Solvable potentials from below for a well between two plateaus

(a) A particle on the line has H = −d²/dx² + V with V = tanh³x + 12 tanh²x + (1/4) tanh x (ħ²/2m = 1). E₀ < E₁ < … are its levels. Bound the first levels from below, each by its own solvable potential, and enclose the spacing E₁ − E₀.
(b) As in (a), with V = 2 tanh³x + 12 tanh²x + (1/4) tanh x.

Bounds are rounded outwards (lower ones down, upper ones up). Percentages and bounds on E₁ − E₀ come from the rounded numbers as printed.

(a) Put t = tanh x ∈ (−1, 1), so that t′ = 1 − t² and V = t³ + 12t² + t/4, which tends to 43/4 on the left and 53/4 on the right.

By the min–max principle, V ≥ V₀ + C everywhere puts each level at least C above the matching level of V₀. The best V₀ can differ for each n.

Level n = 0. The Rosen–Morse potential V₀ = 1131t²/100 + 29t/50 has levels eₙ = 1131/100 − (29/10 − n)² − (841/10000)/(29/10 − n)² while 29/10 − n > √29/10, and a continuum from 1073/100. Since
  V − V₀ + 1/25 = t³ + 69t²/100 − 33t/100 + 1/25 = (t − 1/6)²(t + 1447/1425) + (3/380)(t − 11/9)² ≥ 0
min–max gives E₀ ≥ 289/100 − 1/25 = 57/20.

Level n = 1. The Rosen–Morse potential V₀ = 12t² + t has levels eₙ = 12 − (3 − n)² − (1/4)/(3 − n)² while 3 − n > √2/2, and a continuum from 11. Since
  V − V₀ + 1/4 = t³ − 3t/4 + 1/4 = (t + 1)(t − 1/2)² ≥ 0
min–max gives E₁ ≥ 127/16 − 1/4 = 123/16.

Level n = 2. With the same comparison to V₀ = 12t² + t, min–max gives E₂ ≥ 43/4 − 1/4 = 21/2.

Upper bounds. The eigenvalues of H on any two-dimensional subspace, its Ritz values, lie above E₀ and E₁ in turn. Take φ = e^(−x/4) sech²x and the orthogonal χ = (t + 1/8)φ. Matrix elements are taken as (g, Hh) = ∫(g′h′ + Vgh). Averaging over the normalized φ², (n + 4)⟨tⁿ⁺¹⟩ = n⟨tⁿ⁻¹⟩ − (1/2)⟨tⁿ⟩, so ⟨t⟩ = −1/8, ⟨t²⟩ = 17/80, ⟨t³⟩ = −19/320, ⟨t⁴⟩ = 61/640 and ⟨t⁵⟩ = −73/2048. Then
  (φ, Hφ) = ⟨t³ + 16t² + 5t/4 + 1/16⟩ = −19/320 + 17/5 − 5/32 + 1/16 = 1039/320
  (φ, Hχ) = ⟨t⁴ + 145t³/8 + 7t²/2 − 57t/32 − 31/128⟩ = 61/640 − 551/512 + 119/160 + 57/256 − 31/128 = −657/2560
  (χ, Hχ) = ⟨t⁵ + 85t⁴/4 + 401t³/64 − 85t²/16 − 247t/256 + 961/1024⟩ = −73/2048 + 1037/512 − 7619/20480 − 289/256 + 247/2048 + 961/1024 = 31701/20480
  ‖χ‖² = ⟨t² + t/4 + 1/64⟩ = 17/80 − 1/32 + 1/64 = 63/320
The Ritz values solve (E − 1039/320)(E − 10567/1344) = 47961/143360, so E₀ ≤ 37327/6720 − √((3877/1680)² + 47961/143360) < 3.18 and E₁ ≤ 37327/6720 + √((3877/1680)² + 47961/143360) < 7.94.

So 2.85 ≤ E₀ ≤ 3.18 and 7.68 ≤ E₁ ≤ 7.94, which gives 4.50 ≤ E₁ − E₀ ≤ 5.09. Numerically (not certified) the levels are 2.989, 7.931 and 10.620, so the lower bounds 2.85, 7.68 and 10.50 miss by 2.8%, 5.1% and 2.4% of the first spacing.

(b) Put t = tanh x ∈ (−1, 1), so that t′ = 1 − t² and V = 2t³ + 12t² + t/4, which tends to 39/4 on the left and 57/4 on the right.

Level n = 0. The Rosen–Morse potential V₀ = 165t²/16 + 11t/16 has levels eₙ = 165/16 − (11/4 − n)² − (121/1024)/(11/4 − n)² while 11/4 − n > √22/8, and a continuum from 77/8. Since
  V − V₀ + 1/30 = 2t³ + 27t²/16 − 7t/16 + 1/30 = (t − 1/8)²(2t + 1105/548) + (375/2192)(t + 31/300)² ≥ 0
min–max gives E₀ ≥ 175/64 − 1/30 = 2593/960.

Level n = 1. The Rosen–Morse potential V₀ = 12t² + 7t/4 has levels eₙ = 12 − (3 − n)² − (49/64)/(3 − n)² while 3 − n > √14/4, and a continuum from 41/4. Since
  V − V₀ + 1/2 = 2t³ − 3t/2 + 1/2 = 2(t + 1)(t − 1/2)² ≥ 0
min–max gives E₁ ≥ 1999/256 − 1/2 = 1871/256.

Upper bounds. Take φ = e^(−x/3) sech²x and the orthogonal χ = (t + 1/6)φ. Averaging over the normalized φ², (n + 4)⟨tⁿ⁺¹⟩ = n⟨tⁿ⁻¹⟩ − (2/3)⟨tⁿ⟩, so ⟨t⟩ = −1/6, ⟨t²⟩ = 2/9, ⟨t³⟩ = −13/162, ⟨t⁴⟩ = 25/243 and ⟨t⁵⟩ = −71/1458. Then
  (φ, Hφ) = ⟨2t³ + 16t² + 19t/12 + 1/9⟩ = −13/81 + 32/9 − 19/72 + 1/9 = 2101/648
  (φ, Hχ) = ⟨2t⁴ + 55t³/3 + 55t²/12 − 13t/8 − 17/54⟩ = 50/243 − 715/486 + 55/54 + 13/48 − 17/54 = −377/1296
  (χ, Hχ) = ⟨2t⁵ + 65t⁴/3 + 299t³/36 − 173t²/36 − 541t/432 + 289/324⟩ = −71/729 + 1625/729 − 3887/5832 − 173/162 + 541/2592 + 289/324 = 34945/23328
  ‖χ‖² = ⟨t² + t/3 + 1/36⟩ = 2/9 − 1/18 + 1/36 = 7/36
The Ritz values solve (E − 2101/648)(E − 34945/4536) = 142129/326592, so E₀ ≤ 12413/2268 − √((3373/1512)² + 142129/326592) < 3.15 and E₁ ≤ 12413/2268 + √((3373/1512)² + 142129/326592) < 7.80.

So 2.70 ≤ E₀ ≤ 3.15 and 7.30 ≤ E₁ ≤ 7.80, which gives 4.15 ≤ E₁ − E₀ ≤ 5.10. Numerically (not certified) the levels are 2.972 and 7.784, so the lower bounds 2.70 and 7.30 miss by 5.7% and 10% of the first spacing.